H₄³⁺ as a butterfly: a lower bound from the local energy, built term by term

An electron moves around these fixed nuclei, with positions (x, y, z) in bohr:
  1: charge 1 at (0, 0.9, −0.41)
  2: charge 1 at (0, −0.9, −0.41)
  3: charge 1 at (1.35, 0, 0.4)
  4: charge 1 at (−1.35, 0, 0.4)
E is the ground-state energy. In atomic units, without the constant repulsion between the nuclei, H = −∇²/2 + V, where V is the sum over the nuclei of −(charge)/(distance from the nucleus). Write Δ for ∇².
A variational calculation with many Gaussians gives E ≈ −2.4043 (computed). The task is to prove a lower bound without a basis set.

Terms that are alike share a coefficient, and are written as sums:
  Σ is over all the nuclei
  Σ_A is over nuclei 1 and 2
  Σ_B is over nuclei 3 and 4
  Σ_K is over the pair (1, 2), 1.8 apart
  Σ_L is over the pairs (1, 3), (1, 4), (2, 3) and (2, 4), 1.8 apart
Inside a sum, a is the electron's distance from the first nucleus and b from the second. So |∇a| = 1 and Δa = 2/a, and c = ∇a·∇b is the cosine of the angle between the directions to the two nuclei. Also r² = x² + y² + z².

The local energy of φ = exp(−S) is
  W = Hφ/φ = V + ΔS/2 − |∇S|²/2.
For any state ψ, integration by parts gives ⟨ψ|H − W|ψ⟩ = ∫|∇ψ − ψ∇φ/φ|²/2 ≥ 0, so E ≥ inf W (Barta's inequality). Here S must be finite inside the region. It may have cusps, but no kink across a surface, which would add a delta function to W. W is concave in the coefficients of S, so optimizing them is a convex problem with one constraint for each configuration, and only a few constraints are active. Adding a multiple of f to S changes W at the rate Δf/2 − ∇S·∇f. It can raise the best bound by at most its coefficient times the sum of these rates, weighted by the active constraints' Lagrange multipliers. Limits are for ε → 0⁺. Where W diverges, the constraint is that its leading coefficient is not negative, and the rates are those of that coefficient. The rates use the printed coefficients. Multipliers and optimized values are only computed. The multipliers add up to 1, apart from those where W diverges, and negligible ones are left out. “Proved” means that W ≥ the bound was verified for all configurations by interval arithmetic on boxes, with 1/r as a coordinate far away, and with each pole bounded through its coefficient. Proved bounds are rounded down, and the gaps and their percentages come from the bounds and E as printed.

Start with S = α Σ_A(a) + β Σ_B(a), a product of orbitals on all the nuclei. W's poles at the nuclei must not be negative, so α ≥ 1 and β ≥ 1. But far away all the ∇a are parallel, so |∇S|² tends to at least 16, and the best bound is only −8. S needs each cusp only near its own nucleus.

Each new term comes from a scan of simple ones, with additive constants sized from the variational calculation. Every candidate in turn is added, with all the coefficients roughly optimized, and one is picked by how close its bound comes to the computed E, with a penalty for a long formula. The other candidates shown are sampled afterwards, favouring those that gain, but leaving out any that beat it or nearly tie. Pairs of the candidates shown are tried too, though some may be skipped. A pair is kept only if it looks clearly better than those tried that include the term picked and have no tiny coefficient. The search also tries dropping a term that it added earlier. These tries are reported only when they are adopted.

Round 1. About 120 candidates are tried for a term γf, including these:
  f = ln(Σ(1/(5 + a²))), for which, with m for the sum, ∇m = Σ((−2a/(5 + a²)²)∇a), Δm = Σ(8a²/(5 + a²)³ − 6/(5 + a²)²) and Δf = Δm/m − |∇m|²/m².
  f = ln(Σ(exp(−1.2a))), for which, with m for the sum, ∇m = Σ((−1.2 exp(−1.2a))∇a), Δm = Σ((1.44 − 2.4/a) exp(−1.2a)) and Δf = Δm/m − |∇m|²/m².
  f = Σ_K(ln(a + b)), Δf = Σ_K(2/(a(a + b)) + 2/(b(a + b)) − 2(1 + c)/(a + b)²).
  f = z²/(0.3 + r²)², Δf = 2/(0.3 + r²)² − 28z²/(0.3 + r²)³ + 24r²z²/(0.3 + r²)⁴.
  f = z²/(1 + r²)², Δf = 2/(1 + r²)² − 28z²/(1 + r²)³ + 24r²z²/(1 + r²)⁴.
  f = Σ_K(1/(3 + ab)), Δf = Σ_K(−2a/(b(3 + ab)²) − 2b/(a(3 + ab)²) − 2c/(3 + ab)² + 2a²/(3 + ab)³ + 2b²/(3 + ab)³ + 4abc/(3 + ab)³).
  f = Σ_L(ln(a + b)), Δf = Σ_L(2/(a(a + b)) + 2/(b(a + b)) − 2(1 + c)/(a + b)²).
With all the coefficients optimized again:
  f | best γ | bound
  ln(Σ(1/(5 + a²))) | no gain (meaning under about 1% of what is left to gain)
  ln(Σ(exp(−1.2a))) | −0.94 | −2.49
  Σ_K(ln(a + b)) | 0.79 | −5.80
  z²/(0.3 + r²)² | no gain
  z²/(1 + r²)² | no gain
  Σ_K(1/(3 + ab)) | −11 | −3.87
  Σ_L(ln(a + b)) | 1.9 | −4.63
Keep ln(Σ(exp(−1.2a))), so that S = α Σ_A(a) + β Σ_B(a) + γ ln(Σ(exp(−1.2a))).
With γ = −0.94, β = 0.16 and α = 0.21, E ≥ −2.494 is proved, which leaves a gap of 0.090 to the computed E.
At the optimum, the active constraints are:
  (1) (0, 0, 0.44), 1.2 from nuclei 1 and 2: multiplier 0.5
  (2) (0, 1.34, −0.52), 0.45 from nucleus 1: multiplier 0.45
  (3) (0.64, 0, −0.84), 1.2 from nuclei 1 and 2: multiplier 0.05

Round 2. About 120 candidates are tried for a term δf, including these:
  f = Σ_L(1/(a + b)), Δf = Σ_L(−2/(a(a + b)²) − 2/(b(a + b)²) + 4(1 + c)/(a + b)³).
  f = Σ_L((a − b)⁴), Δf = Σ_L(8(a − b)³/a − 8(a − b)³/b + 24(1 − c)(a − b)²).
  f = Σ_B(√(3 + a²)), Δf = Σ_B(3/√(3 + a²) − a²/((3 + a²)√(3 + a²))).
  f = 1/Σ(a), for which, with m for the sum, ∇m = Σ((1)∇a), Δm = Σ(2/a) and Δf = 2|∇m|²/m³ − Δm/m².
With all the coefficients optimized again:
  f | rates at (1), (2), (3) | weighted sum | best δ | bound
  Σ_L(1/(a + b)) | −0.14, 0.79, 0.35 | 0.30 | 0.11 | −2.465
  Σ_L((a − b)⁴) | 0.61, −28, 3.1 | −12 | −0.00077 | −2.484
  Σ_B(√(3 + a²)) | 1.2, −1.1, −0.17 | 0.097 | 0.070 | −2.484
  1/Σ(a) | −0.062, 0.083, 0.031 | 0.0079 | 0.38 | −2.489
Keep Σ_L(1/(a + b)), so that S = α Σ_A(a) + β Σ_B(a) + γ ln(Σ(exp(−1.2a))) + δ Σ_L(1/(a + b)).
With δ = 0.11, γ = −0.94, β = 0.18 and α = 0.238, E ≥ −2.467 is proved, which leaves a gap of 0.063.
At the optimum, the active constraints are:
  (1) (0, 1.5, −0.6), 0.63 from nucleus 1: multiplier 0.51
  (2) (0.3, 0, 0), 1.0 from nuclei 1 and 2: multiplier 0.33
  (3) (0, 0, 0.1), 1.0 from nuclei 1 and 2: multiplier 0.16
  (4) (1.35 + ε, 0, 0.4), on nucleus 3: εW → β − 0.948γ − 0.608δ − 1 (to three digits), multiplier 0.17

Round 3. About 110 candidates are tried for a term ηf, including these:
  f = Σ_B(√(0.3 + a²)), Δf = Σ_B(3/√(0.3 + a²) − a²/((0.3 + a²)√(0.3 + a²))).
  f = Σ_L(ln(3 + (a − b)²)), Δf = Σ_L(4(a − b)/(a(3 + (a − b)²)) − 4(a − b)/(b(3 + (a − b)²)) + 4(1 − c)/(3 + (a − b)²) + 8(a − b)²(c − 1)/(3 + (a − b)²)²).
  f = Σ_L(ln(0.3 + (a − b)²)), Δf = Σ_L(4(a − b)/(a(0.3 + (a − b)²)) − 4(a − b)/(b(0.3 + (a − b)²)) + 4(1 − c)/(0.3 + (a − b)²) + 8(a − b)²(c − 1)/(0.3 + (a − b)²)²).
  f = Σ_K(ln(0.3 + (a − b)²)), Δf = Σ_K(4(a − b)/(a(0.3 + (a − b)²)) − 4(a − b)/(b(0.3 + (a − b)²)) + 4(1 − c)/(0.3 + (a − b)²) + 8(a − b)²(c − 1)/(0.3 + (a − b)²)²).
  f = Σ_A(ln(3 + a²)), Δf = Σ_A(6/(3 + a²) − 4a²/(3 + a²)²).
  f = Σ_B(ln(3 + a²)), Δf = Σ_B(6/(3 + a²) − 4a²/(3 + a²)²).
With all the coefficients optimized again:
  f | rates at (1), (2), (3), (4) | weighted sum | best η | bound
  Σ_B(√(0.3 + a²)) | −1.8, 1.6, 1.6, 0 | −0.13 | −0.031 | −2.461
  Σ_L(ln(3 + (a − b)²)) | −0.54, 2.3, 2.6, −1.2 | 0.70 | 0.021 | −2.454
  Σ_L(ln(0.3 + (a − b)²)) | 0.55, 16, 9.0, −2.0 | 6.7 | 0.0021 | −2.461
  Σ_K(ln(0.3 + (a − b)²)) | −1.2, 10, 10, 0 | 4.3 | 0.00060 | −2.464
  Σ_A(ln(3 + a²)) | −0.57, 1.1, 1.0, 0 | 0.23 | 0.053 | −2.459
  Σ_B(ln(3 + a²)) | −1.1, 0.96, 1.0, 0 | −0.084 | −0.044 | −2.462
Keep Σ_L(ln(3 + (a − b)²)), so that S = α Σ_A(a) + β Σ_B(a) + γ ln(Σ(exp(−1.2a))) + δ Σ_L(1/(a + b)) + η Σ_L(ln(3 + (a − b)²)).
With η = 0.02, δ = 0.09, γ = −0.98, β = 0.15 and α = 0.23, E ≥ −2.456 is proved, which leaves a gap of 0.052.

So far, S = 0.23 Σ_A(a) + 0.15 Σ_B(a) − 0.98 ln(Σ(exp(−1.2a))) + 0.09 Σ_L(1/(a + b)) + 0.02 Σ_L(ln(3 + (a − b)²))
gives E ≥ −2.456. The gap is 2.2% of the binding energy, −E.

The search went further. Those steps are left out, as each gained little or was not proved, but they did lead to a better bound. The best one proved is E ≥ −2.444, which leaves a gap of 0.040, and comes from
  S = 0.192 Σ_A(a) + 0.2 Σ_B(a) − 1.03 ln(Σ(exp(−1.2a))) + 0.05 Σ_L(1/(a + b)) + 0.05 Σ_L(ln(3 + (a − b)²)) + 0.016 Σ_A(1/(0.3 + a²)) − 0.2 Σ_L(b/(3 + a)).